Borromean windows of AABC and its parts, in Gaussian wells

Particles move in the three-dimensional continuum at zero total momentum, with H = Σkᵢpᵢ² + gΣxᵢⱼ v(rᵢⱼ), p = −i∇ and v(r) = −exp(−r²). Here k = ħ²/2m is 1 for A, 1 for B and 1 for C, and x is 1 for AA, 1 for AB, 0.85 for AC and 0.5 for BC. Like particles are bosons. For AAB, AAC, ABC and AABC, numbered as written, bound the critical g above which H has negative spectrum. Which can be bound while none of their parts is?

Bounds are rounded outwards (lower ones down, upper ones up), which can only narrow a proved window. The table's ratios come from the printed bounds, and are also rounded outwards.

Counting nodes at zero energy shows that p² + gv first binds at g₀ ∈ [2.684, 2.6841]. So a pair binds at g₀(kᵢ + kⱼ)/x, which is in [5.368, 5.369] for AA, [5.368, 5.369] for AB, [6.315, 6.316] for AC and [10.736, 10.737] for BC.
If the kinetic energy T is at least Σaᵢⱼpᵢⱼ², with each pᵢⱼ conjugate to rᵢⱼ, then H ≥ 0 for g ≤ g₀ min(a/x). The naive shares (kᵢ + kⱼ)/(number of bodies − 1) drop each pair's overall motion, and Hall and Post's (kᵢ + kⱼ)(mᵢ + mⱼ)/Σm do not. Better still, take a simplex with squared edges Dᵢⱼ, put (Dⱼₗ − Dᵢₗ)/2Dᵢⱼ of each spectator's pₗ into pᵢⱼ, match T whenever pᵢ = −pⱼ and the rest vanish, and tune D until a is nearly proportional to x. Shares and their equations are exact rationals, used unrounded, and decimals of a/x are rounded down. In the other direction, a trial state has negative energy above g = ⟨T⟩/⟨−Σxv⟩.

AAB. For AA and AB, the naive a/x = (1, 1) gives 2.684, and Hall and Post's (4/3, 4/3) gives 3.578. Edges D₁₂ = 1 and D₁₃ = 1 give p₁₂ = (p₁ − p₂)/2 and p₁₃ = (p₁ − p₃)/2. Matching needs
a₁₂ + (1/2) a₁₃ = 2
(1/4) a₁₂ + (5/4) a₁₃ = 2
so T = (4/3) p₁₂² + (4/3) (p₁₃² + p₂₃²). Now a/x ≥ (4/3, 4/3), and nothing binds up to 3.578. A Gaussian with ⟨r²⟩ ≈ (3.00, 3.00) has ⟨T⟩ ≤ 3.000 and ⟨Σxv⟩ ≤ −0.5773, so its energy is negative from g = 5.197.

AAC. For AA and AC, the naive a/x = (1, 20/17) gives 2.684, and Hall and Post's (4/3, 1.568) gives 3.578. Edges D₁₂ = 10 and D₁₃ = 11 give p₁₂ = (p₁ − p₂)/2 and p₁₃ = (p₁ − p₃)/2 + (1/22)p₂. Matching needs
a₁₂ + (50/121) a₁₃ = 2
(1/4) a₁₂ + (157/121) a₁₃ = 2
so T = (428/289) p₁₂² + (363/289) (p₁₃² + p₂₃²). Now a/x ≥ (1.480, 1.477), and nothing binds up to 3.964. A Gaussian with ⟨r²⟩ ≈ (2.86, 3.09) has ⟨T⟩ ≤ 2.993 and ⟨Σxv⟩ ≤ −0.5190, so its energy is negative from g = 5.767.

ABC. For AB, AC and BC, the naive a/x = (1, 20/17, 2) gives 2.684, and Hall and Post's (4/3, 1.568, 8/3) gives 3.578. Edges D₁₂ = 39, D₁₃ = 47 and D₂₃ = 53 give p₁₂ = (p₁ − p₂)/2 + (1/13)p₃, p₁₃ = (p₁ − p₃)/2 + (7/47)p₂ and p₂₃ = (p₂ − p₃)/2 + (4/53)p₁. Matching needs
a₁₂ + 0.1232 a₁₃ + 0.1802 a₂₃ ≈ 2
0.1790 a₁₂ + a₁₃ + 0.3312 a₂₃ ≈ 2
0.3328 a₁₂ + 0.4211 a₁₃ + a₂₃ ≈ 2
so T ≈ 1.673 p₁₂² + 1.421 p₁₃² + 0.8450 p₂₃². Now a/x ≥ (1.672, 1.671, 1.689), and nothing binds up to 4.484. A Gaussian with ⟨r²⟩ ≈ (2.74, 3.11, 3.55) has ⟨T⟩ ≤ 2.935 and ⟨Σxv⟩ ≤ −0.4486, so its energy is negative from g = 6.543.

AABC. For AA, AB, AC and BC, the naive a/x = (2/3, 2/3, 0.7843, 4/3) gives 1.789, and Hall and Post's (1, 1, 20/17, 2) gives 2.684. Edges D₁₂ = 63, D₁₃ = 66, D₁₄ = 76 and D₃₄ = 83 give p₁₂ = (p₁ − p₂)/2, p₁₃ = (p₁ − p₃)/2 + (1/44)p₂ + (7/132)p₄, p₁₄ = (p₁ − p₄)/2 + (13/152)p₂ + (17/152)p₃ and p₃₄ = (p₃ − p₄)/2 + (5/83)(p₁ + p₂). Matching needs
a₁₂ + 0.4556 a₁₃ + 0.3436 a₁₄ ≈ 2
(1/4) a₁₂ + 1.2732 a₁₃ + 0.1514 a₁₄ + 0.1934 a₃₄ ≈ 2
(1/4) a₁₂ + 0.2007 a₁₃ + 1.3428 a₁₄ + 0.3139 a₃₄ ≈ 2
0.6117 a₁₃ + 0.7487 a₁₄ + a₃₄ ≈ 2
so T ≈ 1.145 p₁₂² + 1.143 (p₁₃² + p₂₃²) + 0.9712 (p₁₄² + p₂₄²) + 0.5735 p₃₄². Now a/x ≥ (1.145, 1.143, 1.142, 1.147), and nothing binds up to 3.065. A Gaussian with ⟨r²⟩ ≈ (2.76, 2.89, 3.21, 3.51) has ⟨T⟩ ≤ 4.446 and ⟨Σxv⟩ ≤ −0.9961, so its energy is negative from g = 4.464.

Sums of correlated Gaussians (their number and time in brackets) give upper bounds. The last column is the critical g relative to the g at which one of the cluster's pairs first binds, so it is at most 1.
cluster | critical g ≥ | ≤, small basis | ≤, large basis | ratio
AAB | 3.578 | 4.282 (8, 0.1 s) | 4.262 (32, 1.0 s) | [0.666, 0.794]
AAC | 3.964 | 4.744 (8, 0.1 s) | 4.719 (32, 1.1 s) | [0.738, 0.880]
ABC | 4.484 | 5.328 (8, 0.1 s) | 5.250 (32, 0.6 s) | [0.835, 0.979]
AABC | 3.065 | 3.884 (10, 0.2 s) | 3.855 (48, 4.2 s) | [0.570, 0.719]
AAB is bound with no bound part for 4.262 < g ≤ 5.368. AAC is bound with no bound part for 4.719 < g ≤ 5.368. ABC is bound with no bound part for 5.250 < g ≤ 5.368. AABC has negative spectrum before any pair does, but AAB is only excluded up to 3.578, so which of them binds first is undecided.